Weighted clusters for the spin-1/2 XXZ model on the triangle-decorated fluorite net, J = (−1, −1, −1), Δ = −1.5

Spins 1/2 sit on the infinite fluorite net with an extra site joined to both ends of every bond. Its 3D cell has eleven sites (A, B1, B2, C1 to C8), and B1(1,0,0) is B1 shifted by (1,0,0) cells. Each cell's 24 bonds form three symmetry classes:
class 1, J₁ = −1: A–B1, A–B1(1,0,0), A–B1(0,1,0), A–B1(0,0,−1), A–B2, A–B2(−1,0,0), A–B2(0,−1,0), A–B2(0,0,1) (original bonds, making a connected net)
class 2, J₂ = −1: A–C1, A–C2, A–C3(0,0,−1), A–C4, A–C5, A–C6, A–C7, A–C8 (making eight-arm stars)
class 3, J₃ = −1: B1–C2(−1,0,0), B1–C3, B1–C5(0,−1,0), B1–C8, B2–C1(1,0,0), B2–C4(0,1,0), B2–C6, B2–C7(0,0,−1) (making four-arm stars)
H = Σ J (SˣᵢSˣⱼ + SʸᵢSʸⱼ + Δ SᶻᵢSᶻⱼ) counts each bond once, with Δ = −1.5 and ħ = 1. Bound the ground-state energy per site, e.

Bounds are rounded outwards (lower ones down, upper ones up), and a tiny safety margin can shift even round values. Unless stated otherwise, gaps and percentages come from the printed numbers.

Let t₁, t₂, t₃ be the means of ⟨SˣSˣ + SʸSʸ⟩ over each class and z₁, z₂, z₃ those of ⟨SᶻSᶻ⟩ over each class. Then e = −(8/11)t₁ − (8/11)t₂ − (8/11)t₃ + (12/11)z₁ + (12/11)z₂ + (12/11)z₃. One bond splits by its total Sᶻ, with levels −0.875, 0.125, 0.375. Term by term, e ≥ −(24/11) × 0.875 > −1.9091.

Any state bounds e from above. These repeat a unit along the given cell vectors, perhaps with commuting or disjoint gates on top, so that interval arithmetic can evaluate them on the infinite lattice.
optimized unit | repeated by | e ≤
eleven unentangled spins | (1,0,0) (0,1,0) (0,0,1) | −0.5454
eleven spins with 24 commuting gates exp(−iθSᶻSᶻ), one a bond, in local axes | (1,0,0) (0,1,0) (0,0,1) | −0.6631
one 11-site cluster | (1,0,0) (0,1,0) (0,0,1) | −0.6115
one 11-site cluster joined by two 4-site gates | (1,0,0) (0,1,0) (0,0,1) | −0.6469

For Anderson's cluster bound, spread one cell's total couplings, −8 for t₁, −8 for t₂, −8 for t₃, 12 for z₁, 12 for z₂ and 12 for z₃, over the matching terms in a cluster, to make an operator W. Averaged over its symmetry copies, ⟨W⟩ = 11e in the ground state, so e ≥ λ/11 for its lowest eigenvalue λ. The weights can be tuned, and other terms added with weights that cancel over equivalent places, since neither changes that average. These are six of 49 clusters tried with tuned weights, each the best trade-off of bound and simplicity in its size range, except IV, picked as a weaker contrast:
I, A with four of its 16 neighbours: A, B1, C8, B2, C6
II, C1 with its two neighbours and four further sites: C1, A, B2(−1,0,0), C2, C6(−1,0,0), C4(−1,1,0), C7(−1,0,−1)
III, C1 with its two neighbours and five further sites: C1, A, B2(−1,0,0), C2, B1(1,0,0), C6(−1,0,0), C4(−1,1,0), C7(−1,0,−1)
IV, A with eight of its 16 neighbours: A, B1, C8, B1(1,0,0), B1(0,1,0), B1(0,0,−1), C2, C5, C3(0,0,−1)
V, C1 with its two neighbours and eight further sites: C1, A, B2(−1,0,0), C2, B1(1,0,0), C5, C8, C3(0,0,−1), C6(−1,0,0), C4(−1,1,0), C7(−1,0,−1)
VI, C1 with its two neighbours and eleven further sites: C1, A, B2(−1,0,0), C2, B1(1,0,0), C6(−1,0,0), C4(−1,1,0), C7(−1,0,−1), A(−1,0,0), A(−1,1,0), A(−1,0,−1), C5, C8, C3(0,0,−1)

The table has certified lower bounds on e, with the number of free weights in brackets. The gap is from a row's best bound to the best trial state's energy, relative to that energy's magnitude, 0.6631.
cluster | sites | bonds by class | equal weights | tuned weights | added pair terms | added four-site terms | gap | seconds
I | 5 | 2+2+2 | −0.9419 | none free | none free | none free | 42% | <0.1
II | 7 | 1+2+4 | −0.9498 | −0.8835 (4) | −0.8699 (6) | −0.8562 (14) | 29% | 0.3
III | 8 | 2+2+5 | −0.8722 | −0.8444 (8) | −0.8252 (12) | −0.8165 (42) | 23% | 0.7
IV | 9 | 4+4+4 | −0.8881 | none free | none free | none free | 34% | 0.2
V | 11 | 2+5+5 | −0.8242 | −0.7780 (10) | −0.7685 (16) | not run | 16% | 0.9
VI | 14 | 5+8+5 | −0.8156 | −0.7254 (14) | −0.7202 (28) | not run | 8.6% | 30
On VI, tuned weights close 59% of the gap from −0.8156 and added pair terms 3.4%. The 8 sites of III beat the 9 of IV by 0.0716.

Number the sites of V from 1 to 11. Each row's terms share its weight evenly.
for | terms | equal weight | mean in a ground state of that W | tuned weight
t₁ | 2–3 | −4 | 0.215 | −6.5
t₁ | 2–5 | −4 | 0.279 | −1.5
t₂ | 1–2 | −1.6 | 0.190 | −0.7
t₂ | 2–4 | −1.6 | 0.190 | −1
t₂ | 2–6, 2–7, 2–8 | −4.8 | 0.192 | −6.3
t₃ | 1–3 | −1.6 | 0.212 | −0.5
t₃ | 3–9, 3–10, 3–11 | −4.8 | 0.208 | −8
t₃ | 4–5 | −1.6 | 0.348 | 0.5
z₁ | 2–3 | 6 | −0.121 | 5.6
z₁ | 2–5 | 6 | −0.125 | 6.4
z₂ | 1–2 | 2.4 | 0.009 | 4.6
z₂ | 2–4 | 2.4 | 0.038 | 4.4
z₂ | 2–6, 2–7, 2–8 | 7.2 | −0.105 | 3
z₃ | 1–3 | 2.4 | −0.072 | 6
z₃ | 3–9, 3–10, 3–11 | 7.2 | −0.142 | 3.5
z₃ | 4–5 | 2.4 | −0.144 | 2.5
Equal weights let z₂ be −0.105 on 2–6 but 0.038 on the equivalent 2–4. Tuning gives these two terms the weights 1.0 and 4.4, and both means become −0.034 in a mixture of the tuned W's lowest states. For total Sᶻ = 1/2, 3/2, 5/2, 7/2, 9/2, W's lowest levels are −8.5578, −8.5022, −8.3433, −7.8815, −5.0739, and no other sector goes below the least of them. With these rounded weights, interval Cholesky factorization proves W ≥ −8.5579, so e ≥ −0.7780.

That optimum still tells apart operators that the lattice makes equivalent. Added terms equalize the sets (a), (b) and (c) in turn, each the best of up to four tried, using three of the six further free weights.
set | added terms | mean just before its turn | weight
(a) | SˣSˣ + SʸSʸ on 1–9, 1–10, 1–11 | 0.233 | −4.41
(a) | SˣSˣ + SʸSʸ on 9–10, 9–11, 10–11 | 0.268 | 4.41
(b) | Sᶻ₁Sᶻ₉, Sᶻ₁Sᶻ₁₀, Sᶻ₁Sᶻ₁₁ | −0.018 | −2.62
(b) | Sᶻ₉Sᶻ₁₁, Sᶻ₉Sᶻ₁₀, Sᶻ₁₀Sᶻ₁₁ | 0.002 | 2.62
(c) | SˣSˣ + SʸSʸ on 4–6, 4–7, 4–8 | 0.250 | −0.64
(c) | SˣSˣ + SʸSʸ on 6–7, 6–8, 7–8 | 0.281 | 0.64
The 16 earlier weights are now −6.91, −1.09, −0.86, −0.11, −7.03, 1.49, −9.9, 0.41, 4.91, 7.09, 5.09, 5.19, 1.72, 8.56, 0.91, 2.53. With this rounding, W ≥ −8.4808, so e ≥ −0.7710, a gain of 0.007. With unrounded weights, the three steps bring 61%, 27% and 12% of the gain. The table's −0.7685 comes from a separate certificate, with all 16 free weights tuned to seven decimals.

The best lower bound is the table's entry for VI with added pair terms, whose certificate isn't printed. So −0.7202 ≤ e ≤ −0.6631, which is 0.1177 to 0.1748 below the unentangled state's −0.5454.
uncertified mean | optimum of cluster VI | best trial state | difference × coefficient in e
t₁ | 0.2307 | 0.2118 | 0.0137
t₂ | 0.2722 | 0.2516 | 0.0150
t₃ | 0.2736 | 0.2805 | −0.0050
z₁ | −0.0399 | −0.0168 | 0.0252
z₂ | −0.0495 | −0.0323 | 0.0188
z₃ | −0.0530 | −0.0629 | −0.0108
The last column adds up to 0.0569, which differs from cluster VI's gap of 0.0571 owing to rounding.

Retuning cluster V, without added terms, at other values of Δ gives these bounds, beside some of its uncertified means:
Δ | e ≥ | z₁ | z₂ | z₃
−3 | −1.0053 | −0.10 | −0.05 | −0.08
−2.5 | −0.9251 | −0.10 | −0.04 | −0.08
−2 | −0.8488 | −0.10 | −0.04 | −0.07
−1 | −0.7145 | −0.08 | −0.03 | −0.05
−0.5 | −0.6595 | −0.07 | −0.03 | −0.05
0.5 | −0.5750 | −0.04 | −0.02 | −0.03
Used as a trial state at another Δ, the original ground state has energy e + (−(8/11)z₁ − (8/11)z₂ − (8/11)z₃)(Δ + 1.5), which can't be below that row's bound. Since e ≤ −0.6631, Δ = 0.5 gives (8/11)z₁ + (8/11)z₂ + (8/11)z₃ ≤ (−0.5750 + 0.6631)/(−2) ≤ −0.044 and Δ = −3 gives (8/11)z₁ + (8/11)z₂ + (8/11)z₃ ≥ (−1.0053 + 0.6631)/1.5 ≥ −0.229.